Relaxation rate of a kinetically constrained three-state chain

In equilibrium the sites of an infinite chain independently hold 0, 1 or 2, with probabilities 1/3, 1/3 and 1/3. Site i is redrawn at rate 1 in the surroundings ·1 and at rate 3 in the surroundings ·0 (the dot is site i), and is frozen otherwise. Bound the generator's gap Δ.

All bounds are rounded outwards (lower ones down, upper ones up). The percentage width comes from the printed bounds.

Minus the generator is H = Σhᵢ, where hᵢ = g(1 − average over site i), and the rate g depends on the context, which is written with a dot for that site. A site with 1 on its right is always mobile, so that string can spread to free any site, and only constants are invariant.

On 2 free sites (in parentheses) between fixed ones, the nonzero blocks of H are
(00,01,02,10,11,12,20,21,22)0: [[12,−3,−3,−3,0,0,−3,0,0], [−3,8,−3,0,−1,0,0,−1,0], [−3,−3,6,0,0,0,0,0,0], [−3,0,0,12,−3,−3,−3,0,0], [0,−1,0,−3,8,−3,0,−1,0], [0,0,0,−3,−3,6,0,0,0], [−3,0,0,−3,0,0,12,−3,−3], [0,−1,0,0,−1,0,−3,8,−3], [0,0,0,0,0,0,−3,−3,6]]/3, characteristic polynomial x(x − 3)²(x³ − 10x² + 28x − 18)², eigenvalues 0, 0.914 (×2), 3 (×2), 3.57 (×2), 5.51 (×2)
(00,01,02,10,11,12,20,21,22)1: [[8,−1,−1,−3,0,0,−3,0,0], [−1,4,−1,0,−1,0,0,−1,0], [−1,−1,2,0,0,0,0,0,0], [−3,0,0,8,−1,−1,−3,0,0], [0,−1,0,−1,4,−1,0,−1,0], [0,0,0,−1,−1,2,0,0,0], [−3,0,0,−3,0,0,8,−1,−1], [0,−1,0,0,−1,0,−1,4,−1], [0,0,0,0,0,0,−1,−1,2]]/3, characteristic polynomial x(x − 1)²(3x³ − 18x² + 28x − 10)², eigenvalues 0, 0.510 (×2), 1 (×2), 1.74 (×2), 3.75 (×2)
(00,10,20)2: [[2,−1,−1], [−1,2,−1], [−1,−1,2]], eigenvalues 0, 3 (×2)
(01,11,21)2: [[2,−1,−1], [−1,2,−1], [−1,−1,2]]/3, eigenvalues 0, 1 (×2)

A short certificate, checked exactly, is M = 0.18{h₁,h₂} + 0.6{h₂,h₃} + 0.22{h₃,h₄} + 0.45{h₁,h₃} + 0.55{h₂,h₄} + {h₁,h₄} + ΣᵢΣ_P aᵢ(P) g(P) Pᵢ ≥ 0, where h = Σg(P) P, with one projector P for each context:
context | g | a₁, a₂, a₃, a₄ | g − Σa
·0 | 3 | 0.3, 1.14, 1.19, 0.28 | 0.09
·1 | 1 | 0.02, 0.41, 0.36, 0.12 | 0.09
The anticommutators have total weight 1 at each distance up to 3, as in H², and farther terms commute and have products ≥ 0. So the translates of M add up to at most H² − 0.09H, and Δ ≥ 0.09.

Upper bounds. A test function Σₓe^(ikx)uₓ gives Δ ≤ f/S, its Dirichlet form over its variance, per site. Below, [w] is 1 where the string w occurs and 0 elsewhere. For u = [222] at k = 0, f sums probability × rate × |change|² over one direction of each move that contributes: 22(2→0)0 1/81 × 1 × 1; 22(2→0)1 1/81 × 1/3 × 1; 22(2→1)0 1/81 × 1 × 1; 22(2→1)1 1/81 × 1/3 × 1. S is the Fourier sum of the covariances at all distances. The best few distinct bounds from each length of string, with k the best multiple of π/2 or π/3 for each u:
u | mean | covariance at distance 0, 1, … | k | S | f | Δ ≤
[0] | 1/3 | 2/9 | 0 | 2/9 | 8/27 | 4/3
[02] | 1/9 | 8/81, −1/81 | π | 10/81 | 8/81 | 4/5
[22] | 1/9 | 8/81, 2/81 | 0 | 4/27 | 8/81 | 2/3
[022] | 1/27 | 26/729, −1/729, −1/729 | π/2 | 28/729 | 8/243 | 6/7
[222] | 1/27 | 26/729, 8/729, 2/729 | 0 | 46/729 | 8/243 | 12/23
Optimizing u on 1, 2, 3, 4, 5 sites (2, 6, 18, 54, 162 parameters, 0.1 s) gives Δ ≤ 4/3, 0.618, 0.422, 0.338, 0.293.

Lower bounds. Let εₘ be the least nonzero level of m consecutive terms with the worst fixed boundary. Terms more than 1 apart commute, so their products are ≥ 0, and ‖h‖ ≤ 3. Squaring the block and adding its translates, as Knabe did, then gives Δ ≥ (mεₘ − 3)/(m − 1), which no length below makes positive. More flexibly, a semidefinite program makes Σᵢⱼhᵢhⱼ/(m − |i − j|) − γΣhᵢ/m + Y⊗1 − 1⊗Y ≥ 0 on the block, where Y acts on the excited states of m − 1 terms, within each class of strings that they connect. Over all translates Y cancels and only distant products are missing, so H² ≥ γH and Δ ≥ γ.
m | largest matrix | εₘ ≥ | that boundary | unknowns in Y | γ | seconds
2 | 9 | 0.5103 | …1 | 6 | fails (≈ −0.46) | 0.02
3 | 27 | 0.3766 | …1 | 78 | 0.108 | 0.06
4 | 81 | 0.3135 | …1 | 780 | 0.160 | 0.6
5 | 243 | 0.2785 | …1 | 7260 | 0.175 | 52

What mattered at m = 4. Each version of that inequality is limited by a worst block state (uncertified), whose products at distance 0, 1, … add up to about the best γ, in units of its energy. With Y = 0 it has 14, 36, 38, 12% of its energy on successive terms (averaged over degenerate states), whereas Y forces equal shares.
version | % of its energy in the leading contexts | products by distance | γ
Y = 0 | ·0: 60, ·1: 40 | 2.190, −2.486, 0.147, 0.005 | none
no products beyond distance 1 | ·0: 52, ·1: 48 | 2.038, −2.150 | none
full | ·1: 52, ·0: 48 | 1.968, −1.946, 0.126, 0.012 | 0.160

So 0.175 ≤ Δ ≤ 0.293, a width of 40% of the upper bound.